A sum of squares for two coupled anharmonic coordinates

(a) A particle in two dimensions has H = −∇² + V with V = 4x⁴ + 9y⁴ + 4xy² − x²/2 (ħ²/2m = 1). E₀ is its lowest energy. Enclose E₀ between a sum of squares and a Gaussian.
(b) As in (a), with V = 4x⁴ + 9y⁴ + 4xy² − x².
(c) As in (a), with V = 4x⁴ + 9y⁴ + 4xy² − 2x².

Bounds are rounded outwards (lower ones down, upper ones up). Gaps and percentages come from the rounded numbers as printed.

(a) For any real vector field W, H = ΣAᵢ†Aᵢ + U with Aᵢ = ∂ᵢ + Wᵢ and U = V + div W − |W|². So E₀ ≥ min U.

W = (3x/2, 3y/2) has div W = 3 and |W|² = 9x²/4 + 9y²/4, so
  U = 4x⁴ + 9y⁴ + 4xy² − 11x²/4 − 9y²/4 + 3
    = 4(x² − y²/8 − 13/32)² + (143/16)(y² + 24x/143 − 101/572)² + (xy + y/2)² + (71/286)(x + 303/284)² + y²/4 + 4041/2272
and E₀ ≥ 4041/2272 > 1.77.

W = (3x/2 + 1/4, 2y) has div W = 7/2 and |W|² = 9x²/4 + 4y² + 3x/4 + 1/16, so
  U = 4x⁴ + 9y⁴ + 4xy² − 11x²/4 − 4y² − 3x/4 + 55/16
    = 4(x² − y²/16 − 13/32)² + (575/64)(y² + 112x/575 − 57/230)² + (1/2)(xy + y/2)² + (183/1150)(x + 45/122)² + y²/8 + 2151/976
and E₀ ≥ 2151/976 > 2.20.

W = (y² + 3x/2, 2y) has div W = 7/2 and |W|² = y⁴ + 3xy² + 9x²/4 + 4y², so
  U = 4x⁴ + 8y⁴ + xy² − 11x²/4 − 4y² + 7/2
    = 4(x² − 13/32)² + 8(y² + x/16 − 1/4)² + (15/32)(x + 4/15)² + 8857/3840
and E₀ ≥ 8857/3840 > 2.30.

Upper bound. Let ψ² be Gaussian with variances (α, β) and mean (x₀, 0), so that its kinetic energy is 1/(4α) + 1/(4β). Here ⟨V⟩ = 4x₀⁴ + 24x₀²α + 12α² + 27β² + 4x₀β − x₀²/2 − α/2. With α = 1/4, β = 1/6 and x₀ = −1/20, E₀ ≤ (1 + 3/2) + (30601/40000 + 3/4 − 1/30 − 101/800) < 3.86.

So 2.30 ≤ E₀ ≤ 3.86, a gap of 41% of the zero-point energy (3.79). Numerically (uncertified) E₀ ≈ 3.733. On the same scale the lower bounds 1.77, 2.20 and 2.30 miss it by 52%, 40% and 38%, and the upper by 3.4%.

(b) W = (3x/2, 3y/2) has div W = 3 and |W|² = 9x²/4 + 9y²/4, so
  U = 4x⁴ + 9y⁴ + 4xy² − 13x²/4 − 9y²/4 + 3
    = 4(x² − y²/8 − 15/32)² + (143/16)(y² + 24x/143 − 103/572)² + (xy + y/2)² + (71/286)(x + 309/284)² + y²/4 + 3493/2272
and E₀ ≥ 3493/2272 > 1.53.

W = (4x/3 + 1/3, 2y) has div W = 10/3 and |W|² = 16x²/9 + 4y² + 8x/9 + 1/9, so
  U = 4x⁴ + 9y⁴ + 4xy² − 25x²/9 − 4y² − 8x/9 + 29/9
    = 4(x² − 29/72)² + 9(y² + 2x/9 − 2/9)² + 2759/1296
and E₀ ≥ 2759/1296 > 2.12.

Upper bound. Here ⟨V⟩ = 4x₀⁴ + 24x₀²α + 12α² + 27β² + 4x₀β − x₀² − α. With α = 1/4, β = 1/6 and x₀ = −1/20, E₀ ≤ (1 + 3/2) + (30601/40000 + 3/4 − 1/30 − 101/400) < 3.73.

So 2.12 ≤ E₀ ≤ 3.73, a gap of 43% of the zero-point energy (3.74). Numerically (uncertified) E₀ ≈ 3.609. On the same scale the lower bounds 1.53 and 2.12 miss it by 56% and 40%, and the upper by 3.2%.

(c) W = (x, y) has div W = 2 and |W|² = x² + y², so
  U = 4x⁴ + 9y⁴ + 4xy² − 3x² − y² + 2
    = 4(x² − y²/8 − 7/16)² + (143/16)(y² + 24x/143 − 31/286)² + (xy + y/2)² + (71/286)(x + 93/142)² + y²/4 + 581/568
and E₀ ≥ 581/568 > 1.02.

W = (4x/3 + 1/3, 2y) has div W = 10/3 and |W|² = 16x²/9 + 4y² + 8x/9 + 1/9, so
  U = 4x⁴ + 9y⁴ + 4xy² − 34x²/9 − 4y² − 8x/9 + 29/9
    = 4(x² − 19/36)² + 9(y² + 2x/9 − 2/9)² + 539/324
and E₀ ≥ 539/324 > 1.66.

Upper bound. Here ⟨V⟩ = 4x₀⁴ + 24x₀²α + 12α² + 27β² + 4x₀β − 2x₀² − 2α. With α = 1/4, β = 1/6 and x₀ = −1/12, E₀ ≤ (1 + 3/2) + (4105/5184 + 3/4 − 1/18 − 37/72) = 18001/5184 < 3.48.

So 1.66 ≤ E₀ ≤ 3.48, a gap of 49% of the zero-point energy (3.72). Numerically (uncertified) E₀ ≈ 3.344. On the same scale the lower bounds 1.02 and 1.66 miss it by 62% and 45%, and the upper by 3.7%.